Three lower bounds compared for a quartic-plus-sextic potential on the half-line

(a) A particle on the half-line x > 0, with ψ(0) = 0, has H = −d²/dx² + V with V = x⁶/2 + x⁴ (ħ²/2m = 1). E₀ is its lowest energy. Bound E₀ by a solvable potential, by a factorization and by Temple's inequality.
(b) As in (a), with V = 2x⁶ + x⁴.

Bounds are rounded outwards (lower ones down, upper ones up), and energy variances are rounded up. Gaps, percentages and ratios of misses come from the rounded numbers as printed.

(a) Writing ψ = xf(x) makes f a radial function in 3 dimensions, with ∇²f = f″ + 2f′/x and weight x².

The harmonic potential V₀ = 9x²/4 has levels eₙ = (3/2)(4n + 3). Since
  V − V₀ + 1 = x⁶/2 + x⁴ − 9x²/4 + 1 = (x² − 3/4)²(x²/2 + 7/4) + 3x²/32 + 1/64 ≥ 0
min–max gives E₀ ≥ 9/2 − 1 = 7/2.

For real W(x), integrating ‖f′ + Wf‖² by parts gives H = A†A + U, with A = d/dx + W and U = V + div W − W², where div W = W′ + 2W/x (it is enough to treat f that vanish near x = 0). As A†A ≥ 0, E₀ ≥ inf U, and a number lies under U if the difference can be written with no negative term. With W = bx³ + ax, U = (1/2 − b²)x⁶ + (1 − 2ab)x⁴ + (5b − a²)x² + 3a, and inf U is largest near a = 1.50 and b = 0.517. For W = x³/2 + 3x/2,
  div W = 5x²/2 + 9/2 and W² = x⁶/4 + 3x⁴/2 + 9x²/4
  U = x⁶/4 − x⁴/2 + x²/4 + 9/2
  U − 9/2 = x⁶/4 − x⁴/2 + x²/4 = (1/4)x²(x² − 1)² ≥ 0
so E₀ ≥ 9/2 = 4.5.

Let E₁ be the next level. The harmonic potential V₀ = 4x² has levels eₙ = 2(4n + 3). Since
  V − V₀ + 21/8 = x⁶/2 + x⁴ − 4x² + 21/8 = (1/2)x²(x² − 1)² + 2(x² − 9/8)² + 3/32 ≥ 0
min–max gives E₁ ≥ 14 − 21/8 = 91/8. If E₁ ≥ ρ, then (H − E₀)(H − ρ) ≥ 0, so a state of mean energy η < ρ and variance σ² gives Temple's bounds η − σ²/(ρ − η) ≤ E₀ ≤ η.

For f = φ = e^(−5x²/4), (H − 15/2)f = (x⁶/2 + x⁴ − 25x²/4)φ. Averaging over the normalized φ², ⟨xⁿ⁺²⟩/⟨xⁿ⟩ = (n + 3)/5, so ⟨x²⟩ = 3/5, ⟨x⁴⟩ = 3/5, ⟨x⁶⟩ = 21/25, ⟨x⁸⟩ = 189/125, ⟨x¹⁰⟩ = 2079/625 and ⟨x¹²⟩ = 27027/3125. Then
  (f, (H − 15/2)f) = ⟨x⁶/2 + x⁴ − 25x²/4⟩ = 21/50 + 3/5 − 15/4 = −273/100
  ‖(H − 15/2)f‖² = ⟨x¹²/4 + x¹⁰ − 21x⁸/4 − 25x⁶/2 + 625x⁴/16⟩ = 27027/12500 + 2079/625 − 3969/500 − 21/2 + 375/16 = 524403/50000
so η = 15/2 − 273/100 = 477/100 and σ² = 524403/50000 − (273/100)² < 3.04. Thus E₀ ≥ 477/100 − 3.04/(91/8 − 477/100) > 4.309.

So 4.500 ≤ E₀ ≤ 4.770, a gap of 5.9% of the zero-point energy. Numerically (uncertified) E₀ ≈ 4.5693. On the same scale the lower bounds 3.500, 4.500 and 4.309 miss it by 23%, 1.5% and 5.7%, and the upper by 4.4%. Here the factorization comes 0.2603/0.0693 ≈ 3.8 times closer than Temple's inequality.

(b) The harmonic potential V₀ = 4x² has levels eₙ = 2(4n + 3). Since
  V − V₀ + 44/27 = 2x⁶ + x⁴ − 4x² + 44/27 = (x² − 2/3)²(2x² + 11/3) ≥ 0
min–max gives E₀ ≥ 6 − 44/27 = 118/27.

With W = bx³ + ax, U = (2 − b²)x⁶ + (1 − 2ab)x⁴ + (5b − a²)x² + 3a, and inf U is largest near a = 1.84 and b = 0.888. For W = 5x³/6 + 11x/6,
  div W = 25x²/6 + 11/2 and W² = 25x⁶/36 + 55x⁴/18 + 121x²/36
  U = 47x⁶/36 − 37x⁴/18 + 29x²/36 + 11/2
  U − 137/25 = 47x⁶/36 − 37x⁴/18 + 29x²/36 + 1/50 = (x² − 4/5)²(47x²/36 + 1/32) + x⁴/480 + x²/50 ≥ 0
so E₀ ≥ 137/25 = 5.48.

The harmonic potential V₀ = 9x² has levels eₙ = 3(4n + 3). Since
  V − V₀ + 49/8 = 2x⁶ + x⁴ − 9x² + 49/8 = (x² − 1)²(2x² + 3) + 2(x² − 5/4)² ≥ 0
min–max gives E₁ ≥ 21 − 49/8 = 119/8.

For f = φ = e^(−3x²/2), (H − 9)f = (2x⁶ + x⁴ − 9x²)φ. Averaging over the normalized φ², ⟨xⁿ⁺²⟩/⟨xⁿ⟩ = (n + 3)/6, so ⟨x²⟩ = 1/2, ⟨x⁴⟩ = 5/12, ⟨x⁶⟩ = 35/72, ⟨x⁸⟩ = 35/48, ⟨x¹⁰⟩ = 385/288 and ⟨x¹²⟩ = 5005/1728. Then
  (f, (H − 9)f) = ⟨2x⁶ + x⁴ − 9x²⟩ = 35/36 + 5/12 − 9/2 = −28/9
  ‖(H − 9)f‖² = ⟨4x¹² + 4x¹⁰ − 35x⁸ − 18x⁶ + 81x⁴⟩ = 5005/432 + 385/72 − 1225/48 − 35/4 + 135/4 = 3545/216
so η = 9 − 28/9 = 53/9 and σ² = 3545/216 − (28/9)² = 4363/648. Thus E₀ ≥ 53/9 − (4363/648)/(119/8 − 53/9) = 9976/1941 > 5.13.

So 5.48 ≤ E₀ ≤ 5.89, a gap of 7.2% of the zero-point energy. Numerically (uncertified) E₀ ≈ 5.673. On the same scale the lower bounds 4.37, 5.48 and 5.13 miss it by 23%, 3.4% and 9.6%, and the upper by 3.8%. Here the factorization comes 0.543/0.193 ≈ 2.8 times closer than Temple's inequality.